Periodic minorants for the fluxonium potential 4φ² + 10 cos φ

A Josephson junction shunted by an inductor, at half a flux quantum, has H = 4n² + V in units of its charging energy, with V = 4φ² + 10 cos φ. Here n = −i d/dφ, and φ runs over the whole line. Bound the two lowest levels, E₀ and E₁.

Bounds, including those on π² and E₁ − E₀, are rounded outwards (lower ones down, upper ones up). Gaps come from the printed numbers.

Replacing the cosine by −10 leaves an oscillator of frequency 8, so E₀ ≥ −6.00 and E₁ ≥ 2.00. To do better, take a whole number M, put z = cos(φ/M), and keep the first J of the positive terms in φ² = M²[2(1 − z) + (1/3)(1 − z)² + (4/45)(1 − z)³ + …], for |φ| ≤ πM. Neumann cuts at ±πM only lower the levels, so in each parity the lesser of the inner level and the least V outside is a lower bound. With M = 1, V > 29.2 outside, as π² > 9.8, and J = 1 gives V ≥ 2z + 8 inside. The inner problem's lowest even and odd states ψ have the sign of a factor G, so μₜ = ∫zᵗGψ dφ are moments of a positive measure (Handy and Bessis). Write (H − E)Gh(z) = GR, with primes for d/dz. Then ∫GRψ dφ = 0 is their recursion.
For E₀, with G = 1 and μ₀ = 1:
  R = (4z² − 4)h″ + 4zh′ + (2z + 8 − E)h
  2μₜ₊₁ + [4(t² + 2) − E]μₜ − 4t(t − 1)μₜ₋₂ = 0
  μ₁ = −4 + 0.5E
  μ₂ = 24 − 5E + 0.25E²
  μ₃ = −284 + 72E − 5.5E² + 0.125E³
At E = 7.543,
  h = −z³ + 18z² − 147z + 316
  h′ = −3z² + 36z − 147
  h″ = −6z + 36
  R = −2z⁴ − 0.457z³ + 2.226z² + 0.821z + 0.412
R is positive for −1 < z < 1. As h > 0 too, the local energy E + R/h exceeds E, and E₀ > 7.543 (Barta).
For E₁, with G = sin(φ/2) and μ₀ = 1:
  R = (4z² − 4)h″ + (8z + 4)h′ + (2z + 9 − E)h
  2μₜ₊₁ + [(4t² + 4t + 9) − E]μₜ + 4tμₜ₋₁ − 4t(t − 1)μₜ₋₂ = 0
  μ₁ = −4.5 + 0.5E
  μ₂ = 36.25 − 6.5E + 0.25E²
  μ₃ = −576.125 + 123.375E − 7.375E² + 0.125E³
At E = 7.6,
  h = −z + 5
  h′ = −1
  h″ = 0
  R = −2z² + 0.6z + 3
R is positive for −1 < z < 1. Also h > 0, so E₁ > 7.6.

The table has the best bounds found for other M and J too, each with an exactly checked h. Diagonalization guides the choice of M, E and the highest moment, and the times leave out the lower orders run first. The gap is from E₀'s lower bound to its best upper bound, which is given below, relative to E₁ − E₀ ≈ 3.59.

M | J | highest moment in either parity | E₀ ≥ | E₁ ≥ | gap | seconds
1 | 1 | 4 | 7.544 | 7.8 | 0.96 | 0.1
1 | 2 | 8 | 9.9 | 11.2 | 0.30 | 0.1
2 | 1 | 12 | 10.70 | 13.70 | 0.081 | 0.2
2 | 3 | 16 | 10.9837 | 14.554 | 0.0017 | 0.3
3 | 4 | 20 | 10.989733 | 14.57974 | 2.0×10⁻⁵ | 0.4
4 | 8 | 32 | 10.9898049365 | 14.5800748446 | 3.6×10⁻¹⁰ | 2

For M = 2 and J = 3 the potential is (−64z³ + 1332z² − 2112z + 1294)/45. Moments up to z⁴, z⁸, z¹² and z¹⁶ give E₀ ≥ 9.8, 10.953, 10.9836 and 10.9837.

From above, a Gaussian of variance v, and φ times it, have the energies
  1/v + 4v + 10 exp(−0.5v)
  3/v + 12v + 10(1 − v) exp(−0.5v)

oscillator states of each parity | v | E₀ ≤ | E₁ ≤
1 | 1 | 11.066 | 15.01
4 | 0.5 | 10.989872 | 14.580101
12 | 0.5 | 10.9898049378 | 14.5800748537
45 | 0.2 | 10.9898049383 | 14.5800748542

So the best bounds put the transition energy E₁ − E₀ in [3.5902699068, 3.5902699172].